Free energy of a spin-1 Heisenberg cluster of seven sites

Quantum spins a, b, c, d, e, f, g of size 1 have H = ΣJ S·S′ = a·b + b·c + b·d + b·e + b·f + 2 (a·c + a·f + a·g + d·e + e·f). With ħ and Boltzmann's constant 1, bound F = −T ln Z at T = 5.

Bounds are rounded outwards (lower ones down, upper ones up), and the gaps between them come from the printed numbers.

There are 3⁷ = 2187 states. With X = S(S + 1) = 2, the means mₙ of Hⁿ over them are m₁ = 0, m₂ = ΣJ²XX′/3 = (5×2² + 5×4×2²)/3 = 100/3 and, with four triangles, abc, abf, bde and bef, m₃ = (2/3)ΣΠ(JX) − ΣJ³XX′/6 = (2/3)(4×16) − 180/6 = 38/3. Exact integer traces give the next ones as 26968/9, 10510/3, 3565064/9, 65120314/81.

Adding angular momenta, b·(a + c + d + e + f) ≥ −6, 2 a·(c + f + g) ≥ −8 and 2 e·(d + f) ≥ −6, so H ≥ −20. Parallel spins give the ceiling 15.

Z/2187 is the mean over the spectrum of φ(x) = exp(−(1/5)x), whose derivatives alternate in sign. A Gauss, Radau or Lobatto rule replaces the spectrum by a few weighted nodes with the same first K moments. It fixes none, one or both of those two ends as nodes, and the others are the roots of an orthogonal polynomial. By Hermite's remainder it overestimates Z if it has a node at −20, and otherwise underestimates it.
K = 2: Radau gives (1/13) φ(−20) + (12/13) φ(5/3) ≈ 4.200 + 0.661, so F ≥ −46.358.
   Radau gives (27/31) φ(−20/9) + (4/31) φ(15) ≈ 1.3584 + 0.0064, so F ≤ −40.006.
K = 3: Lobatto gives 0.034364 φ(−20) + 0.88035 φ(−269/400) + 0.08529 φ(15) ≈ 1.8762 + 1.0071 + 0.0042, so F ≥ −43.754.
   Gauss, from the roots of 150x² − 57x − 5000, gives 0.5164 φ(−5.587) + 0.4836 φ(5.967) ≈ 1.5786 + 0.1466, so F ≤ −41.178.
K = 4: Radau, from the roots of 84210x² − 285870x − 2383883, gives 0.011430 φ(−20) + 0.62404 φ(−3.887) + 0.36453 φ(7.282) ≈ 0.624 + 1.358 + 0.085, so F ≥ −42.082.
   Radau, from the roots of 83685x² + 349005x − 1943266, gives 0.34454 φ(−7.3359) + 0.61720 φ(3.1654) + 0.038255 φ(15) ≈ 1.494 + 0.328 + 0.002, so F ≤ −41.456.
K = 5: Lobatto, from the roots of x² + 1.469x − 25.04, gives 0.005192 φ(−20) + 0.4458 φ(−5.792) + 0.5197 φ(4.323) + 0.02929 φ(15) ≈ 0.2835 + 1.4198 + 0.2189 + 0.0015, so F ≥ −41.723.
   Gauss, from the roots of x³ − 1.032939x² − 89.50082x + 21.76463, gives 0.202081 φ(−9.08372) + 0.6274 φ(0.2427) + 0.1705 φ(9.874) ≈ 1.2432 + 0.5977 + 0.0237, so F ≤ −41.566.
K = 6: Radau, from the roots of x³ − 4.78918x² − 76.7494x + 128.099, gives 0.002287 φ(−20) + 0.29011 φ(−7.5751) + 0.5846 φ(1.566) + 0.1230 φ(10.80) ≈ 0.1249 + 1.3199 + 0.4274 + 0.0142, so F ≥ −41.625.
   Radau, from the roots of x³ + 5.7300x² − 61.296x − 135.28, gives 0.12314 φ(−10.380) + 0.54546 φ(−1.9691) + 0.31245 φ(6.6188) + 0.01895 φ(15) ≈ 0.9817 + 0.8087 + 0.0832 + 0.0009, so F ≤ −41.593.

Twenty traces took 4 s. Gaps are relative to −T ln 2187 − F, which is 3.15 at the last row's midpoint.
K | F ≥ | F ≤ | gap
6 | −41.625 | −41.593 | 1.0%
7 | −41.6054 | −41.5995 | 0.19%
8 | −41.60186 | −41.60086 | 0.032%
9 | −41.60124 | −41.60108 | 0.0051%
10 | −41.601147 | −41.601125 | 0.00070%
11 | −41.6011327 | −41.6011300 | 8.6×10⁻⁵%
For the lower bound at K = 6, the bond-by-bond floor −30 gives −41.667, and the floor −15.63 from a certified diagonalization gives −41.613.

The susceptibility has χT = tr M²e^(−H/T)/Z, with M = ΣSᶻ. The same rules bound that trace, on the spectrum weighted by M², and it is divided by the opposite bound on Z. The mean of M² over all states is ΣX/3 = 14/3, that of M²H is (2/9)ΣJXX′ = 40/3, and higher powers of H give 604/3, 38524/27, 1810828/81, 52683980/243. With K = 12:
T | F ≥ | F ≤ | χT ≥ | χT ≤
20 | −154.633 | −154.632 | 4.056 | 4.057
10 | −78.536 | −78.535 | 3.551 | 3.552
5 | −41.602 | −41.601 | 2.810 | 2.811
5/2 | −24.909 | −24.908 | 2.030 | 2.032
5/4 | −18.64 | −18.49 | 1.32 | 1.74